Which orbitals give the best lower bound from a few operators: one C=S bond of carbon disulfide with its C–S3 bond stretched to 2.65 Å

Carbon disulfide (CS₂, SMILES S=C=S, with its heavy atoms numbered from the left), with its C–S3 bond stretched from 1.55 to 2.65 Å. Bond lengths in Å: S1–C 1.55. We keep 4 electrons in 4 localized RHF/6-31G orbitals, and freeze the other 34. Filled in the mean field: 1 = σ(S1–C), 2 = π(S1–C). Empty: 3 = π*(S1–C), 4 = σ*(S1–C).

Let a_p and b_p remove an up and a down electron from orbital p, and E_pq = a_p†a_q + b_p†b_q. Then H = Σ h_pq E_pq + ½ Σ (pq|rs) (E_pq E_rs − δ_qr E_ps) is defined by these rounded integrals, with h_pq = h_qp and (pq|rs) = (qp|rs) = (rs|pq). Any others are set to zero. That can drop small repulsion integrals, apart from their mean field, which we add to h. With that and the rounding, this H is only a model of the active space. Energies are in millihartree.
h11 = −2573, h22 = −1764, h33 = −1539, h44 = −1388, h14 = 40, h23 = 47
(11|11) = 692, (11|22) = 447, (11|33) = 475, (11|44) = 568, (22|22) = 418, (22|33) = 391, (22|44) = 416, (33|33) = 490, (33|44) = 447, (44|44) = 521
(12|12) = 46, (13|13) = 25, (14|14) = 125, (23|23) = 109, (24|24) = 22, (34|34) = 30
(11|14) = −60, (11|23) = −44, (22|14) = 15, (22|23) = 27, (33|14) = −78, (33|23) = −82, (44|14) = −45, (44|23) = −26
(12|13) = −15, (12|24) = 10, (12|34) = 31, (13|24) = 16, (13|34) = −18, (14|23) = 88

E₀ is the lowest energy of this finite-basis H for 4 electrons with total spin 0. ⟨H⟩ is linear in the moments γ_pq = ⟨E_pq⟩ and Γ(pq|rs) = ⟨E_pq E_rs⟩ − δ_qr γ_ps, the spin-free one- and two-electron reduced density matrices (RDMs). As H is real, we can take the state to be real, with γ_pq = γ_qp and Γ(pq|rs) = Γ(rs|pq) = Γ(qp|sr). Minimizing ⟨H⟩ over all values of the moments that meet a chosen set of necessary conditions is a semidefinite program, and gives a lower bound (the variational 2-RDM method, or bootstrap).

Our operators are the excitations E_pq, the triplet excitations M_pq = √6 b_p†a_q, the singlet pairs S_pq = b_q a_p + b_p a_q, the triplet pairs T_pq = √6 a_q a_p, the hole pairs S† and T†, and c_p = √2 a_p and c†. The square roots only clear fractions. Averaging a state over all directions of its spin leaves γ and Γ unchanged, so we always do so, for trial states too. Then γ and Γ determine the averages of our operators' products. Normal ordering gives
⟨E_pq†E_rs⟩ = δ_pr γ_qs + Γ(qp|rs)
⟨M_pq†M_rs⟩ = 3δ_pr γ_qs − Γ(qp|rs) − 2Γ(qs|rp)
⟨S_pq†S_rs⟩ = Γ(pr|qs) + Γ(ps|qr)
⟨T_pq†T_rs⟩ = Γ(pr|qs) − Γ(ps|qr)
For holes, add 2δ_pq w_rs + 2δ_rs w_pq − δ_ps w_rq − δ_rq w_ps to each Γ(pq|rs), where w = δ − γ.

The N-representability conditions that we impose are:
- Sum rules, two for the number of electrons and one for the total spin: Σ γ_pp = 4, Σ_r Γ(pq|rr) = 3γ_pq and Σ_r Γ(pr|rq) = 0.
- Box bounds: 0 ≤ γ_pp ≤ 2, 0 ≤ Γ(pp|qq) ≤ 4, and any other γ is within ±1 and Γ within ±2.
- ⟨A†A⟩ ≥ 0 for each single operator A above.
- The square O†O has ⟨O†O⟩ ≥ 0 for every real combination O of the operators in a chosen basis, so that their moment matrix ⟨A†B⟩ is positive semidefinite. It has a block for each type of operator, and the constant 1 counts as type E. Complete blocks give the P (S, T), Q (S†, T†) and G (E, M) conditions.

This H is small enough to diagonalize, so we do that first. To make a trial state, we take the main kets of the exact lowest state, and optimize and round their amplitudes. This trial state, which we don't normalize, gives an upper bound. In its kets, pq creates the singlet pair a_p†b_q† + a_q†b_p†, and pp creates a_p†b_p†.
ψ = 500|11 22⟩ − 80|11 33⟩ − 30|11 23⟩ − 26|22 44⟩ − 18|14 23⟩ + 10|12 34⟩ − 8|11 44⟩ + 7|33 44⟩ − 6|14 33⟩ − 6|22 33⟩ + 5|14 22⟩
Its energy is U ≈ −5908.619, and its correlation energy, counted from its first ket, is 41. The orbitals hold 1.98, 1.93, 0.07 and 0.02 electrons. By the gap we mean U minus the lower bound, and by a gain or loss a rise or fall of the lower bound. We also solve with complete blocks beforehand, and use that bound and E₀ to judge our progress and decide when to stop.

We start with an empty basis. The bound is then −9090.

A complete block is the same condition in any orbitals, but a few operators are not, and nor are the box bounds. We add up to 23 operators in these orbitals, and then start again in atom-centred orbitals that span the same space. To set that budget, we made a first run in each set of orbitals, not shown here. Each could go past 14 operators while its gap was still large, but had to stop once it had 26 or more. They added 23 and 26 respectively, and the second was cut off with its gap still large. We took the smallest number, but at least 14. At each step we look for single operators or small groups that would rule out the current minimizer, and shortlist them, mainly by cheap estimates that use ψ. We try each candidate by solving again, and keep the one that raises the bound most per operator. Those that we show or work through are picked afterwards: the winner, and a sample that favours large gains and violations. Choices are made before rounding, and ties or very near ties are broken arbitrarily. Gains, losses and computed bounds follow from the rounded gaps, so a very small gain or loss shows as zero. Moments, matrix entries, weights and other diagnostics are each rounded from unrounded values, so they can disagree in the last digits, or show as zero when small. Numbers are computed in floating point unless they are called proved. Proved bounds are rounded outwards, and the windows between them come from the printed numbers, as do percentages. By the minimizer we mean the optimal moments, taken near their analytic centre if they aren't unique.

In tables, O combines the new operators, and perhaps some already in the basis, so that its square has a negative average at the minimizer.

Steps 1 to 9, showing only what we keep:
step | gap | add | O | ⟨O†O⟩ | in ψ | gain
1 | 3181 | E14, E23, E32, E33 | E33 − 0.9 E14 − 0.9 E23 − 0.8 E32 | −20 | 0.9 | 1380
2 | 1801 | E22 | E14 + 0.4 E22 | −1.0 | 0.68 | 266
3 | 1535 | E41 | E14 + 0.6 E41 | −1.7 | 0.62 | 237
4 | 1298 | E11 | E14 − 0.8 E11 + 0.5 E22 | −4.3 | 0.38 | 244
5 | 1054 | E12, E13, E21, E34 | E12 − E13 + 0.9 E21 + 0.9 E34 | −22 | <0.1 | 542
6 | 512 | E24 | E13 + E24 | −4.0 | <0.01 | 220
7 | 292.2 | E42 | E13 + 0.6 E42 | −1.7 | 0.73 | 126.3
8 | 165.9 | E43 | E34 + E43 | −3.8 | 0.10 | 84.4
9 | 81.5 | E31 | E13 + 0.6 E31 | −1.7 | 0.66 | 49.8

The dual solution is a certificate: it writes ⟨H⟩ as the bound plus nonnegative terms, such as weighted squares. A term's slack is its value in ψ, so the slacks add up to the gap and show where the bound, or ψ, falls short. In a tight certificate, an operator's square can therefore have a large weight only if the operator nearly annihilates ψ. A certificate's split into squares isn't unique, so squares that we quote in different places can come from different splits. If a square averages to −v at the minimizer, forcing it up to zero should raise the bound by about kv²/2, where k is its stiffness. A new operator often gains more than that, since it allows other squares too. One extra solve gives the stiffness of every square: 1/k = gᵀ(∇²Φ)⁻¹g, where g is the gradient of that average with respect to the independent moments, and Φ = −μ Σ log det is the interior-point solver's barrier, summed over the blocks and scalar inequalities, at the central path's point with μ = gap/200. These estimates can be a poor guide, so we leave them out at steps where box bounds account for much of the gap, and out of a step's table, or its set of worked examples, if that has an estimate far above the gap.

Step 10. The gap is 31.7. We try 22 candidates, and show 11.
Terms with most slack, taking at most one from each block: the square of E14 + 0.83 E23 + 0.33 E32 − 0.33 E33 + … with weight 196 has 10; the square of S22† with weight 36 has 3.6.
(a) The minimizer has Γ(23|23) = −0.58 (−0.31 in ψ; coefficient 109 in ⟨H⟩) and Γ(22|22) = 1.79 (1.92 in ψ). For A = S22† and B = S33†,
⟨A†A⟩ = 4 − 4γ22 + 2Γ(22|22) = 0
⟨A†B⟩ = 2Γ(23|23) = −1.15, ⟨B†B⟩ = 4 − 4γ33 + 2Γ(33|33) = 3.58
So O = A + 0.3B has ⟨O†O⟩ = −0.37, against 0.077 in ψ.
Adding S22† and S33† would give the enlarged matrix the lowest eigenvalue −0.34, whose eigenvector's square has stiffness 130, which suggests a gain of 7.5. They gain 9.8.
(b) The minimizer has Γ(23|23) = −0.58 (−0.31 in ψ; coefficient 109 in ⟨H⟩) and Γ(22|33) = 0.10 (0.02 in ψ). For A = M23, B = M14 and C = M32,
⟨A†A⟩ = 3γ33 − 2Γ(22|33) − Γ(23|32) = 0
⟨A†B⟩ = −2Γ(12|34) − Γ(14|32) = −0.07, ⟨B†B⟩ = 3γ44 − 2Γ(11|44) − Γ(14|41) = 0
⟨A†C⟩ = −3Γ(23|23) = 1.73, ⟨B†C⟩ = −2Γ(13|24) − Γ(14|23) = 0.41, ⟨C†C⟩ = 3γ22 − 2Γ(22|33) − Γ(23|32) = 5.38
So O = A + 0.3B − 0.3C has ⟨O†O⟩ = −0.67, against 0.11 in ψ.
Adding M14, M23 and M32 would give eigenvalue −0.57 and stiffness 60, so we expect 10. They gain 13.8.
(c) The minimizer has Γ(14|44) = 0.088 (0.00 in ψ; coefficient −90 in ⟨H⟩), γ11 = 1.97, γ14 = 0.05, γ44 = 0.028, Γ(14|14) = −0.26, Γ(14|41) = 0.03 and Γ(44|44) = 0. For O = E14 − E44 + 0.2 E41,
⟨O†O⟩ = [γ44 + Γ(14|41)] + [γ44 + Γ(44|44)] + 0.04[γ11 + Γ(14|41)] − 2Γ(14|44) + 0.4Γ(14|14) − 0.4[γ14 + Γ(14|44)] = 0.058 + 0.028 + 0.080 − 0.176 − 0.104 − 0.055 = −0.169, against 0.073 in ψ.
Adding E44 would give eigenvalue −0.10 and stiffness 240, so we expect 1.2. It gains 2.1.
Gains from other candidates: the constant → 2.1; M14 and M23 → 1.3; M14 and M41 → 4.7; M23 and M32 → 9.7; S14 and S44 → 1.9; S22 and S33 → 9.4; S22, S33 and S44 → 10.8; S12† and S24† → 1.3.
We keep S22† and S33†. To see why S22† and S33† go together, note that S22†|11 33⟩ = S33†|11 22⟩. These kets have amplitudes −80 and 500 in ψ, so they cancel in S22† + 0.16 S33†. Its square averages to 0.0020 in ψ, against 0.10 for S22† alone. The new certificate has S33† in the square of S22† + 0.19 S33†, with weight 42, and its cross terms with S33† supply 32 of the coefficient 109 of Γ(23|23) in ⟨H⟩.

Step 11. The gap is 21.88. We try 22 candidates, and show 9.
Terms with most slack: the square of E14 + 0.42 E23 − 0.22 E33 + 0.19 E32 + … with weight 373 has 7.
(a) The minimizer has Γ(11|11) = 1.944 (1.975 in ψ), Γ(14|14) = −0.25 (−0.10 in ψ; coefficient 125 in ⟨H⟩), γ11 = 1.972, γ44 = 0.03 and Γ(44|44) = 0. For O = S11† + 0.1 S44†,
⟨O†O⟩ = [4 − 4γ11 + 2Γ(11|11)] + 0.01[4 − 4γ44 + 2Γ(44|44)] + 0.4Γ(14|14) = 0.000 + 0.039 − 0.100 = −0.061, against 0.010 in ψ.
Adding S11† and S44† would give eigenvalue −0.16 and stiffness 250, so we expect 3.2. They gain 7.45, and separately they gain 1.60 and 0.54.
(b) The minimizer has Γ(13|13) = −0.15 (−0.02 in ψ; coefficient 25 in ⟨H⟩), Γ(22|22) = 1.875 (1.92 in ψ), γ22 = 1.904, γ33 = 0.10, Γ(12|12) = −0.006, Γ(23|23) = −0.35 and Γ(33|33) = 0.07. For O = S11† + 0.8 S22† + 0.2 S33†,
⟨O†O⟩ = [4 − 4γ11 + 2Γ(11|11)] + 0.64[4 − 4γ22 + 2Γ(22|22)] + 0.04[4 − 4γ33 + 2Γ(33|33)] + 3.2Γ(12|12) + 0.8Γ(13|13) + 0.64Γ(23|23) = 0.000 + 0.086 + 0.150 − 0.019 − 0.120 − 0.224 = −0.127, against 0.031 in ψ.
Adding S11† would give eigenvalue −0.080 and stiffness 370, so we expect 1.2. It gains 1.60.
(c) The minimizer has Γ(14|44) = 0.085 (0.00 in ψ; coefficient −90 in ⟨H⟩), γ14 = 0.04, γ44 = 0.028 and Γ(14|41) = 0.03. For O = E14 − E44 + 0.2 E41,
⟨O†O⟩ = [γ44 + Γ(14|41)] + [γ44 + Γ(44|44)] + 0.04[γ11 + Γ(14|41)] − 2Γ(14|44) + 0.4Γ(14|14) − 0.4[γ14 + Γ(14|44)] = 0.058 + 0.028 + 0.080 − 0.170 − 0.100 − 0.050 = −0.154, against 0.073 in ψ.
Adding E44 would give eigenvalue −0.095 and stiffness 250, so we expect 1.1. It gains 1.92.
Gains from other candidates: the constant → 1.92; M14, M22 and M23 → 4.88; M14, M41 and M44 → 6.48; M14 and M44 → 1.75; S14 and S44 → 1.65; S44† → 0.54.
We keep S11† and S44†. Note that S11†|22 44⟩ = S44†|11 22⟩. These kets have amplitudes −26 and 500 in ψ, so they cancel in S11† + 0.052 S44†. Its square averages to 0.00075 in ψ, against 0.012 for S11† alone. The new certificate has S44† in the square of S11† + 0.25 S22† + 0.09 S44† + 0.05 S33†, with weight 132, and its cross terms with S44† supply 46 of the coefficient 125 of Γ(14|14) in ⟨H⟩.

Step 12. The gap is 14.43. We try 22 candidates, and show 13.
Slack in each block or other part of the certificate, leaving out any that rounds to zero: box bounds 0.2, single operators 0.7, E 12.9, S† 0.6.
Terms with most slack: the square of E14 + 0.85 E23 − 0.36 E33 + 0.27 E32 + … with weight 189 has 3.9.
(a) The minimizer has Γ(11|22) = 3.78 (3.85 in ψ) and Γ(13|24) = −0.10 (0.03 in ψ; coefficient 32 in ⟨H⟩). For A = S12†, B = S24† and C = S34†,
⟨A†A⟩ = 2 − γ11 − γ22 + Γ(11|22) + Γ(12|21) = 0
⟨A†B⟩ = −γ14 + Γ(12|24) + Γ(14|22) = −0.09, ⟨B†B⟩ = 2 − γ22 − γ44 + Γ(22|44) + Γ(24|42) = 0.10
⟨A†C⟩ = Γ(13|24) + Γ(14|23) = −0.33, ⟨B†C⟩ = −γ23 + Γ(23|44) + Γ(24|43) = 0.08, ⟨C†C⟩ = 2 − γ33 − γ44 + Γ(33|44) + Γ(34|43) = 1.89
So O = A + 0.4B + 0.2C has ⟨O†O⟩ = −0.10, against 0.045 in ψ.
Adding S12†, S24† and S34† would give eigenvalue −0.089 and stiffness 1200, so we expect 4.8. They gain 7.03, though none of them helps alone.
(b) The minimizer has Γ(13|24) = −0.10 (0.03 in ψ; coefficient 32 in ⟨H⟩). For A = M14 and B = M32,
⟨A†A⟩ = 3γ44 − 2Γ(11|44) − Γ(14|41) = 0.012
⟨A†B⟩ = −2Γ(13|24) − Γ(14|23) = 0.44, ⟨B†B⟩ = 3γ22 − 2Γ(22|33) − Γ(23|32) = 5.63
So O = A − 0.1B has ⟨O†O⟩ = −0.020, against 0.053 in ψ.
Adding M14 and M32 would give eigenvalue −0.022 and stiffness 1100, so we expect 0.27. They gain 0.33.
(c) The minimizer has Γ(14|44) = 0.09 (0.00 in ψ; coefficient −90 in ⟨H⟩), γ44 = 0.02, Γ(11|44) = 0.02, Γ(14|41) = 0.02 and Γ(44|44) = 0. For O = M14 + 0.9 M44,
⟨O†O⟩ = [3γ44 − 2Γ(11|44) − Γ(14|41)] + 0.81[3γ44 − 3Γ(44|44)] − 5.4Γ(14|44) = 0.00 + 0.05 − 0.49 = −0.44, against 0.050 in ψ.
Adding M14 and M44 would give eigenvalue −0.22 and stiffness 50, so we expect 1.2. They gain 1.53.
Gains from other candidates: the constant → 1.83; E44 → 1.83; M13 and M42 → 0.07; M14 and M22 → 1.71; M23 and M33 → 0.53; S11 and S44 → 0.97; S12 and S34 → 1.43; S14 and S44 → 1.57; S14† → 1.63; S23† → 1.89.
We keep S12†, S24† and S34†. Note that S12†|12 34⟩ = −2 S34†|11 22⟩ and S12†|14 23⟩ = S34†|11 22⟩. In ψ, |12 34⟩, |14 23⟩ and |11 22⟩ have amplitudes 10, −18 and 500, so they cancel in S12† + 0.076 S34†. Its square averages to 0.00065 in ψ, against 0.012 for S12† alone. The new certificate has S34† in the square of S12† + 0.2 S24† + 0.09 S34†, with weight 157, and its cross terms with S34† supply 28 of the coefficient 176 of Γ(14|23) in ⟨H⟩.

Step 13. The gap is 7.40. We try 5 candidates.
Slack by part: single operators 1.8, E 4.4, S† 1.2.
Terms with most slack: the square of E23 − 0.38 E33 + 0.19 E32 + 0.12 E22 + … with weight 165 has 2.9; the square of S11† + 0.68 S22† + 0.14 S33† + 0.12 S44† with weight 68 has 0.9.
add | lowest eigenvector of the enlarged matrix | eigenvalue −v | eigenvector's square in ψ | k | kv²/2 | gain
1 | 0.5 E14 + 0.4 E23 + 0.3 E22 − 0.6 + … | −0.013 | 0.0028 | 9600 | 0.81 | 0.88
E44 | 0.7 E44 − 0.5 E14 − 0.4 E23 − 0.2 E22 + … | −0.051 | 0.0069 | 510 | 0.66 | 0.88
S13† | 0.8 S13† + 0.6 S12† + 0.08 S34† − 0.04 S24† | −0.015 | 0.0043 | 3400 | 0.38 | 0.55
S14† | 0.8 S11† + 0.6 S14† + 0.09 S22† + 0.06 S44† + … | −0.025 | 0.0062 | 1200 | 0.38 | 0.49
S23† | 0.7 S22† + 0.7 S23† − 0.2 S11† + 0.07 S33† + … | −0.12 | 0.009 | 360 | 2.6 | 2.92
We keep S23†, which puts a singlet pair into π(S1–C) and π*(S1–C). Since S23† puts an electron into the nearly full π(S1–C), it nearly annihilates ψ, and its square averages to only 0.030 there. The new certificate has S23† in the square of S22† + 0.39 S23† + 0.14 S33† − 0.12 S11† + …, with weight 65, and its cross terms with S23† supply −12 of the coefficient −30 of Γ(12|13) in ⟨H⟩.

With 23 operators added, the bound is −5913.10 and the gap is 4.48.

The sum-of-squares certificate for the conditions that we chose, rounded to rational numbers and verified in exact arithmetic, proves E₀ ≥ −5913.10. These are some of its main squares:
weight | operator | slack
430 | E14 + 0.19 E23 + 0.12 E32 − 0.1 E33 + … | 0.44
158 | E23 + 0.16 E32 − 0.14 E33 + 0.13 E22 + … | 0.62
67 | S22† + 0.38 S23† + 0.14 S33† + 0.04 S44† | 0.25
Note that E14|14 23⟩ = 2 E32|11 22⟩ and E14|12 34⟩ = −E32|11 22⟩. In ψ, |14 23⟩, |12 34⟩ and |11 22⟩ have amplitudes −18, 10 and 500, so they cancel in E14 + 0.092 E32. Its square averages to 0.0068 in ψ, against 0.023 for E14 alone.

With the trial state, we have proved −5913.10 ≤ E₀ ≤ −5908.61, a window of 4.49, or 11% of ψ's correlation energy. Our earlier diagonalization gave E₀ ≈ −5908.64, so the lower bound is off by 4.46 and the upper by 0.03.

Now take atom-centred orbitals. In terms of the first set of orbitals χ, they are:
1 = sp(S1→C) ≈ 0.68χ1 + 0.73χ4
2 = sp(C→S1) ≈ 0.73χ1 − 0.68χ4
3 = p(S1) ≈ 0.85χ2 + 0.53χ3
4 = p(C) ≈ 0.53χ2 − 0.85χ3
The integrals are rounded afresh, so E₀ may change a little:
h11 = −1893, h22 = −2069, h33 = −1659, h44 = −1644, h12 = −588, h34 = −123
(11|11) = 601, (11|22) = 462, (11|33) = 476, (11|44) = 352, (22|22) = 825, (22|33) = 341, (22|44) = 616, (33|33) = 493, (33|44) = 286, (44|44) = 624
(12|12) = 19, (13|13) = 49, (14|14) = 4, (23|23) = 2, (24|24) = 68, (34|34) = 4
(11|12) = 39, (11|34) = 5, (22|12) = 37, (33|12) = 12, (44|12) = 12, (44|34) = −7
(12|34) = 5, (13|14) = 8, (13|23) = 3, (13|24) = 17, (14|23) = 2, (14|24) = 6, (23|24) = 4

As before, we first diagonalize H, solve with complete blocks, and make a trial state:
ψ = 50|22 33⟩ + 45|12 33⟩ + 42|12 34⟩ + 37|11 34⟩ + 35|22 34⟩ + 32|11 33⟩ + 18|11 44⟩ + 16|12 44⟩ + 11|22 44⟩ + 3|13 24⟩
Its energy is U ≈ −5909.153, and its correlation energy, counted from the determinant of its most occupied natural orbitals, is 42. The orbitals hold 0.95, 1.05, 1.33 and 0.67 electrons.

With the same starting basis, the bound is −7186.

Steps 1 to 6, showing only what we keep:
step | gap | add | O | ⟨O†O⟩ | in ψ | gain
1 | 1277 | S22, S44 | S22 + S44 | −8.0 | 1.2 | 136
2 | 1141 | S11, S33 | S11 + S22 + S33 | −24 | 5.0 | 156
3 | 985 | S34 | S34 + 0.8 S11 + 0.8 S22 | −11 | 3.4 | 134
4 | 851 | S12 | S12 + 0.8 S11 + 0.8 S33 | −11 | 4.1 | 88
5 | 763 | M21, M22, M43 | M43 − 0.9 M21 + 0.7 M22 | −21 | 2.4 | 185
6 | 578 | M44 | M43 − 0.6 M44 | −1.8 | 0.53 | 66

Step 7. The gap is 512. We try 22 candidates, and show 9.
Terms with most slack: the square of M23 with weight 65 has 114; the square of S11 + 0.58 S12 + 0.51 S22 + 0.4 S33 + … with weight 18 has 90.
(a) The minimizer has Γ(13|24) = −2 (0.00 in ψ; coefficient 34 in ⟨H⟩), γ11 = 0.97, γ44 = 0.94, Γ(13|31) = 0.00 and Γ(24|42) = 0. For O = E24 + E31,
⟨O†O⟩ = [γ44 + Γ(24|42)] + [γ11 + Γ(13|31)] + 2Γ(13|24) = 0.94 + 0.97 − 4.00 = −2.09, against 0.64 in ψ.
Adding E24 and E31 gains 31.
(b) The minimizer has Γ(14|32) = −2 (−0.40 in ψ; coefficient 4 in ⟨H⟩), Γ(12|34) = −2 (0.77 in ψ; coefficient 10 in ⟨H⟩), γ22 = 1.06, γ33 = 1.03, Γ(11|22) = 0.62, Γ(12|21) = 0.51, Γ(33|44) = 0.68 and Γ(34|43) = 0.68. For O = M12 − M43,
⟨O†O⟩ = [3γ22 − 2Γ(11|22) − Γ(12|21)] + [3γ33 − 2Γ(33|44) − Γ(34|43)] + 2[Γ(12|34) + 2Γ(14|32)] = 1.43 + 1.05 − 12.00 = −9.52, against 3.7 in ψ.
Adding M12 gains 35.
(c) The minimizer has Γ(12|34) = −2 (0.77 in ψ; coefficient 10 in ⟨H⟩) and Γ(13|24) = −2 (0.00 in ψ; coefficient 34 in ⟨H⟩). For A = M23, B = M14 and C = M41,
⟨A†A⟩ = 3γ33 − 2Γ(22|33) − Γ(23|32) = 0
⟨A†B⟩ = −2Γ(12|34) − Γ(14|32) = 6, ⟨B†B⟩ = 3γ44 − 2Γ(11|44) − Γ(14|41) = 0
⟨A†C⟩ = −2Γ(13|24) − Γ(14|23) = 3.01, ⟨B†C⟩ = −3Γ(14|14) = −0.29, ⟨C†C⟩ = 3γ11 − 2Γ(11|44) − Γ(14|41) = 0.11
So O = A − 0.9B − 0.5C has ⟨O†O⟩ = −14, against 5.0 in ψ.
Adding M14, M23 and M41 gains 89, though none of them helps alone.
Gains from other candidates: E22 and E33 → 63; M14 and M32 → 58; M32 and M41 → 25; M34 → 17; T12 and T34 → 43; T12† and T34† → 43.
We keep M12, which moves an electron from sp(C→S1) to sp(S1→C) and flips its spin. The operator M12 + 1.1 M22 puts an electron into the bonding combination of sp(S1→C) and sp(C→S1), φ1 + 1.1φ2 (where φ_p is orbital p), which already holds 1.98 electrons. So its square averages to only 0.074 in ψ, against 1.5 for M12 alone. The new certificate has M12 in the square of M22 − 0.9 M21 + 0.25 M12 − 0.13 M43 + …, with weight 32, and its cross terms with M12 supply all of the coefficient 4 of Γ(14|32) in ⟨H⟩.

Step 8. The gap is 477. We try 22 candidates, and show 8.
The off-diagonal moments that lower the minimizer's energy most, relative to ψ, are Γ(13|24) = −2 (0.00 in ψ; coefficient 34 in ⟨H⟩), Γ(12|33) = 0.01 (1.30 in ψ; coefficient 24 in ⟨H⟩) and Γ(12|34) = −2 (0.77 in ψ; coefficient 10 in ⟨H⟩).
add | O | ⟨O†O⟩ | in ψ | gain
E13, E42 | E13 + E42 | −1.9 | 1.4 | 28
E22, E33 | E22 − E33 | −1.2 | 0.71 | 98
E24, E31 | E24 + E31 | −2.2 | 0.64 | 32
M14, M24, M32 | M14 − 0.9 M32 + 0.6 M24 | −10 | 0.9 | 104
M14, M32 | M14 − M32 | −6.4 | 1.8 | 94
M34 | M34 − 0.8 M12 − 0.8 M22 + 0.6 M44 | −0.66 | 0.092 | 2
T13, T24 | T13 + T24 | −6.0 | 5.2 | 16
T12†, T34† | T12† + T34† | −5.5 | 0.01 | 42
We keep E22 and E33.

Step 9. The gap is 379. We try 22 candidates, and show 8.
(a) The minimizer has Γ(13|24) = −2 (0.00 in ψ; coefficient 34 in ⟨H⟩) and Γ(12|44) = 2 (0.67 in ψ; coefficient 24 in ⟨H⟩). For A = M14, B = M32 and C = M24,
⟨A†A⟩ = 3γ44 − 2Γ(11|44) − Γ(14|41) = 0
⟨A†B⟩ = −2Γ(13|24) − Γ(14|23) = 2.69, ⟨B†B⟩ = 3γ22 − 2Γ(22|33) − Γ(23|32) = 0.46
⟨A†C⟩ = −2Γ(12|44) − Γ(14|42) = −2.94, ⟨B†C⟩ = −3Γ(23|24) = 1.18, ⟨C†C⟩ = 3γ44 − 2Γ(22|44) − Γ(24|42) = 1.90
So O = A − 0.8B + 0.7C has ⟨O†O⟩ = −8.5, against 0.65 in ψ.
Adding M14, M24 and M32 gains 85, though none of them helps alone.
(b) The minimizer has Γ(13|24) = −2 (0.00 in ψ; coefficient 34 in ⟨H⟩) and γ11 = 1.20 (0.95 in ψ). For A = S11†, B = S12† and C = S34†,
⟨A†A⟩ = 4 − 4γ11 + 2Γ(11|11) = 0.77
⟨A†B⟩ = −2γ12 + 2Γ(11|12) = −1.37, ⟨B†B⟩ = 2 − γ11 − γ22 + Γ(11|22) + Γ(12|21) = 0.53
⟨A†C⟩ = 2Γ(13|14) = −0.84, ⟨B†C⟩ = Γ(13|24) + Γ(14|23) = −0.69, ⟨C†C⟩ = 2 − γ33 − γ44 + Γ(33|44) + Γ(34|43) = 1.00
So O = A + B + 0.7C has ⟨O†O⟩ = −3.1, against 0.59 in ψ.
Adding S11†, S12† and S34† gains 75.
(c) The minimizer has Γ(11|22) = 1.43 (0.55 in ψ), Γ(11|11) = 0.79 (0.40 in ψ), Γ(11|12) = 0.32 (0.47 in ψ; coefficient 78 in ⟨H⟩), γ11 = 1.20, γ12 = 1, γ22 = 1.16 and Γ(12|21) = −0.54. For O = M11 − M12,
⟨O†O⟩ = [3γ11 − 3Γ(11|11)] + [3γ22 − 2Γ(11|22) − Γ(12|21)] − 2[3γ12 − 3Γ(11|12)] = 1.23 + 1.16 − 4.08 = −1.69, against 0.04 in ψ.
Adding M11 gains 56.
Gains from other candidates: E21 → 42; E21 and E34 → 72; M14 and M32 → 75; M33 → 56; T12 and T34 → 30.
We keep M11, which flips the spin in sp(S1→C). The operator M11 − M12 takes an electron from the antibonding combination of sp(S1→C) and sp(C→S1), φ1 − φ2, which holds only 0.016 electrons. So its square averages to only 0.039 in ψ, against 1.6 for M11 alone. The new certificate has M11 in the square of M12 + 0.74 M22 − 0.65 M11 − 0.4 M21 + …, with weight 144, and its cross terms with M11 supply −561 of the coefficient −1176 of γ12 in ⟨H⟩.

Step 10. The gap is 323. We try 22 candidates, and show 10.
(a) The minimizer has Γ(13|24) = −2 (0.00 in ψ; coefficient 34 in ⟨H⟩), Γ(14|23) = 1.12 (0.00 in ψ; coefficient 4 in ⟨H⟩), Γ(11|22) = 0.56, Γ(12|21) = 0.45, Γ(33|44) = 0.44 and Γ(34|43) = 0.44. For O = T12 + T34,
⟨O†O⟩ = [Γ(11|22) − Γ(12|21)] + [Γ(33|44) − Γ(34|43)] + 2[Γ(13|24) − Γ(14|23)] = 0.11 + 0.00 − 6.24 = −6.13, against 0.01 in ψ.
Adding T12 and T34 gains 46.
(b) The minimizer has Γ(13|24) = −2 (0.00 in ψ; coefficient 34 in ⟨H⟩) and Γ(14|23) = 1.12 (0.00 in ψ; coefficient 4 in ⟨H⟩). For A = T12† and B = T34†,
⟨A†A⟩ = 6 − 3γ11 − 3γ22 + Γ(11|22) − Γ(12|21) = 0
⟨A†B⟩ = Γ(13|24) − Γ(14|23) = −3.12, ⟨B†B⟩ = 6 − 3γ33 − 3γ44 + Γ(33|44) − Γ(34|43) = 0.11
So O = A + B has ⟨O†O⟩ = −6.1, against 0.01 in ψ.
Adding T12† and T34† gains 46.
(c) The minimizer has Γ(12|34) = −2 (0.77 in ψ; coefficient 10 in ⟨H⟩), Γ(12|43) = 2 (0.98 in ψ; coefficient 10 in ⟨H⟩), γ11 = 1.00, γ22 = 1.03, γ44 = 0.77 and Γ(12|12) = 0.49. For O = E34 − 0.7 E12 + 0.7 E21,
⟨O†O⟩ = [γ44 + Γ(34|43)] + 0.49[γ22 + Γ(12|21)] + 0.49[γ11 + Γ(12|21)] − 1.4Γ(12|43) + 1.4Γ(12|34) − 0.98Γ(12|12) = 1.21 + 0.73 + 0.71 − 2.80 − 2.80 − 0.48 = −3.43, against 2.0 in ψ.
Adding E12, E21 and E34 gains 125, and separately they gain 2, 5 and 4.
Gains from other candidates: E21, E34 and E44 → 37; E34 → 4; M14 and M32 → 79; M14, M32 and M42 → 100; M34 → 13; S11†, S12† and S33† → 48; T13† and T24† → 14.
We keep E12, E21 and E34. Note that E12|22 33⟩ = 0.5 E33|12 33⟩. These kets have amplitudes 50 and 45 in ψ, so they cancel in E12 − 0.56 E33. Its square averages to 0.79 in ψ, against 1.6 for E12 alone. The new certificate has E12 in the square of E22 − 0.75 E33 − 0.49 E21 + 0.48 E12 + …, with weight 200.

Step 11. The gap is 197.5. We try 22 candidates, and show 8.
Off the diagonal, the energy is lowered most by Γ(13|24) = −2 (0.00 in ψ; coefficient 34 in ⟨H⟩), Γ(13|13) = −0.53 (0.00 in ψ; coefficient 49 in ⟨H⟩), Γ(24|24) = −0.31 (0.00 in ψ; coefficient 68 in ⟨H⟩) and γ34 = 0.93 (0.88 in ψ; coefficient −246 in ⟨H⟩).
add | O | ⟨O†O⟩ | in ψ | gain
1 | E22 + 0.9 E12 − 0.8 E33 − 1 | −0.50 | 0.15 | 43.3
E11 | E34 − 0.7 E11 − 0.4 E33 | −0.67 | 0.50 | 51.1
E24, E31 | E24 + E31 | −2.7 | 0.64 | 39.6
M14, M32 | M14 − 0.8 M32 | −3.7 | 1.5 | 69.3
M23, M31, M41 | M41 − 0.9 M23 + 0.7 M31 | −8.7 | 1.9 | 102.7
S11†, S12†, S33† | S11† + S12† + 0.9 S33† | −3.3 | 0.17 | 43.6
T12, T34 | T12 + T34 | −6.2 | 0.01 | 47.4
T12†, T34† | T12† + T34† | −6.2 | 0.01 | 47.4
We keep E11, which counts the electrons in sp(S1→C). The operator E11 − E12 takes an electron from the antibonding combination of sp(S1→C) and sp(C→S1), φ1 − φ2, which holds only 0.016 electrons. So its square averages to only 0.051 in ψ, against 1.4 for E11 alone. The new certificate has E11 in the square of E22 − 0.64 E21 + 0.63 E12 − 0.42 E11 − 0.04 E34 + …, with weight 258, and its cross terms with E11 supply 8.0 of the coefficient 10 of Γ(11|34) in ⟨H⟩.

Step 12. The gap is 146.4. We try 22 candidates, and show 10.
Slack by part: box bounds 60, E 4, M 12, S 70.
(a) The minimizer has Γ(13|23) = −0.63 (0.00 in ψ; coefficient 6 in ⟨H⟩) and Γ(13|13) = −0.58 (0.00 in ψ; coefficient 49 in ⟨H⟩). For A = S33†, B = S11† and C = S12†,
⟨A†A⟩ = 4 − 4γ33 + 2Γ(33|33) = 0.29
⟨A†B⟩ = 2Γ(13|13) = −1.15, ⟨B†B⟩ = 4 − 4γ11 + 2Γ(11|11) = 0.99
⟨A†C⟩ = 2Γ(13|23) = −1.26, ⟨B†C⟩ = −2γ12 + 2Γ(11|12) = −0.97, ⟨C†C⟩ = 2 − γ11 − γ22 + Γ(11|22) + Γ(12|21) = 1.06
So O = A + 0.8B + 0.8C has ⟨O†O⟩ = −3.5, against 0.20 in ψ.
Adding S11†, S12† and S33† gains 44.2.
(b) The minimizer has Γ(13|24) = −2 (0.00 in ψ; coefficient 34 in ⟨H⟩), Γ(14|23) = 0.93 (0.00 in ψ; coefficient 4 in ⟨H⟩), Γ(11|22) = 0.53, Γ(12|21) = 0.53, Γ(33|44) = 0.55 and Γ(34|43) = 0.55. For O = T12 + T34,
⟨O†O⟩ = [Γ(11|22) − Γ(12|21)] + [Γ(33|44) − Γ(34|43)] + 2[Γ(13|24) − Γ(14|23)] = 0.00 + 0.00 − 5.86 = −5.86, against 0.01 in ψ.
Adding T12 and T34 would constrain Γ(13|24), whose box-bound term has slack 60. They gain 43.7.
(c) The minimizer has γ22 = 1.02, γ44 = 0.70, Γ(11|44) = 0.80, Γ(14|41) = −0.29, Γ(22|33) = 1.45 and Γ(23|32) = −0.61. For O = M14 − M32,
⟨O†O⟩ = [3γ44 − 2Γ(11|44) − Γ(14|41)] + [3γ22 − 2Γ(22|33) − Γ(23|32)] + 2[2Γ(13|24) + Γ(14|23)] = 0.79 + 0.77 − 6.14 = −4.58, against 1.8 in ψ.
Adding M14 and M32 would constrain Γ(13|24), whose box-bound term has slack 60. They gain 66.8, though neither helps alone.
Gains from other candidates: E13, E24 and E31 → 78.1; E24 and E31 → 50.7; M14, M23 and M32 → 99.8; M23, M31 and M41 → 86.8; M34 → 11.0; S11† and S33† → 15.3; T12† and T34† → 43.7.
We keep M14 and M32. The new certificate has M14 in the square of M14 − M32, with weight 15.

Steps 13 to 15, showing only what we keep:
step | gap | add | O | ⟨O†O⟩ | in ψ | gain
13 | 79.6 | M23 | M32 − 0.9 M23 − 0.8 M14 | −3.4 | 1.3 | 33.0
14 | 46.6 | M41 | M14 − 0.9 M32 − 0.8 M41 + 0.6 M23 | −1.5 | 0.43 | 10.9
15 | 35.7 | M34 | M21 − M34 − 0.8 M22 | −1.0 | 0.28 | 9.2

With 23 operators added, the bound is −5935.60 and the gap is 26.45.

The sum-of-squares certificate for the conditions that we chose, rounded to rational numbers and verified in exact arithmetic, proves E₀ ≥ −5935.61. These are some of its main squares:
weight | operator | slack
297 | E22 − 0.67 E21 + 0.44 E12 − 0.41 E33 + … | 2.2
141 | M22 − 0.53 M21 + 0.29 M11 + 0.29 M12 + … | 2.3
58 | M11 − 0.74 M12 + 0.35 M21 + 0.3 M34 + … | 1.3

With the trial state, we have proved −5935.61 ≤ E₀ ≤ −5909.15, a window of 26.46, or 63% of ψ's correlation energy. Our earlier diagonalization gave E₀ ≈ −5909.73, so the lower bound is off by 25.88 and the upper by 0.58.

Each set of orbitals has its own trial state, and complete blocks would leave them gaps of 0.975 and 1.503. So to compare them, we give how far each gap is above that:
operators added, at most | localized orbitals | atom-centred orbitals
0 | 3180 | 1275
5 | 1534 | 849
9 | 1053 | 576
14 | 80.5 | 321
18 | 20.90 | 144.9
23 | 3.50 | 24.95